Building the Kantorovich potential of three electrons on 6 sites of a simple cubic lattice

A finite lattice model has three electrons, at most one per site. The sites are A (2,0,0), B (0,0,1), C (1,0,1), D (2,0,1), E (1,0,2), F (2,0,2). The Coulomb pair energy 36/r is rounded to w = 36, 25, 18, 16 at squared distances r² = 1, 2, 4, 5. The mean occupations are ρ = A 0.5, B 0.3, C 0.4, D 0.6, E 0.5, F 0.7. A plan is a mixture of configurations (lists of occupied sites) with these means, and V is the least mean repulsion of any plan. No quantum state with these occupations has less.

The pair energies are
   B  C  D  E  F
A 16 25 36 16 18
B    36 18 25 16
C       36 36 25
D          25 36
E             36

Given any potential u on the sites, call a configuration's repulsion minus its sum of u its net energy. If c is the lowest of the 20 net energies, averaging gives V ≥ c + Σ u_i ρ_i. Start from the Hartree potential Σ_{j≠i} w_ij ρ_j, rounded: u = A 57, B 57, C 80, D 76, E 70, F 63. The lowest is BDE, with c = 68 − 57 − 76 − 70 = −135, so V ≥ −135 + 202.3 = 67.3.

If every lowest configuration has at most k electrons in a set S, but ρ(S) > k, raising u on S by δ gains δ(ρ(S) − k), until a fuller configuration ties. Each step scans many sets for an S with a large gain. It lists the configurations that are lowest, then one that ties with them soonest and its present net energy.
1. S = EF has ρ = 1.2 but gets 1 from BDE. AEF has 2 there, at 70 − 57 − 70 − 63 = −120, so δ = 15. Now u = (57, 57, 80, 76, 85, 78), c = −150, V ≥ 70.3.
2. S = DF has ρ = 1.3 but gets 1 from AEF, BDE. DEF has 2 there, at 97 − 76 − 85 − 78 = −142, so δ = 8. Now u = (57, 57, 80, 84, 85, 86), c = −158, V ≥ 72.7.
3. S = ACD has ρ = 1.5 but gets 1 from AEF, BDE, DEF. ACF has 2 there, at 68 − 57 − 80 − 86 = −155, so δ = 3. Now u = (60, 57, 83, 87, 85, 86), c = −161, V ≥ 74.2.
4. S = AD has ρ = 1.1 but gets 1 from ACF, AEF, BDE, DEF. ADE has 2 there, at 77 − 60 − 87 − 85 = −155, so δ = 6. Now u = (66, 57, 83, 93, 85, 86), c = −167, V ≥ 74.8.
5. S = ABDF has ρ = 2.1 but gets 2 from ACF, ADE, AEF, BDE, DEF. BDF has 3 there, at 70 − 57 − 93 − 86 = −166, so δ = 1. Now u = (67, 58, 83, 94, 85, 87), c = −169, V ≥ 74.9.

The lowest configurations can now be mixed into ρ, and such a plan attains the bound:
probability | configuration | repulsion | sum of u
0.4 | ACF | 25 + 18 + 25 = 68 | 237
0.2 | BDE | 18 + 25 + 25 = 68 | 237
0.2 | DEF | 25 + 36 + 36 = 97 | 266
0.1 | ADE | 36 + 16 + 25 = 77 | 246
0.1 | BDF | 18 + 16 + 36 = 70 | 239
Hence V = 0.4·68 + 0.2·68 + 0.2·97 + 0.1·77 + 0.1·70 = 74.9, which is 26.33 below the mean field, Σ_{i<j} w_ij ρ_i ρ_j = 101.23. Relative to that 26.33, the gap was 29% initially, 17% after step 1, 2.7% after step 3 and 0.38% after step 4.

An error in the potential leaves the bound valid, at this price:
change | a lowest configuration | change in c | change in Σ u_i ρ_i | loss
u_F + 5 | ACF | −5 | 3.5 | 1.5
u_F − 5 | ADE | 0 | −3.5 | 3.5
u_D + 5 | ADE | −5 | 3 | 2
u_D − 5 | ACF | 0 | −3 | 3
u_A + 5 | ACF | −5 | 2.5 | 2.5
u_A − 5 | BDE | 0 | −2.5 | 2.5
u_E + 5 | ADE | −5 | 2.5 | 2.5
u_E − 5 | ACF | 0 | −2.5 | 2.5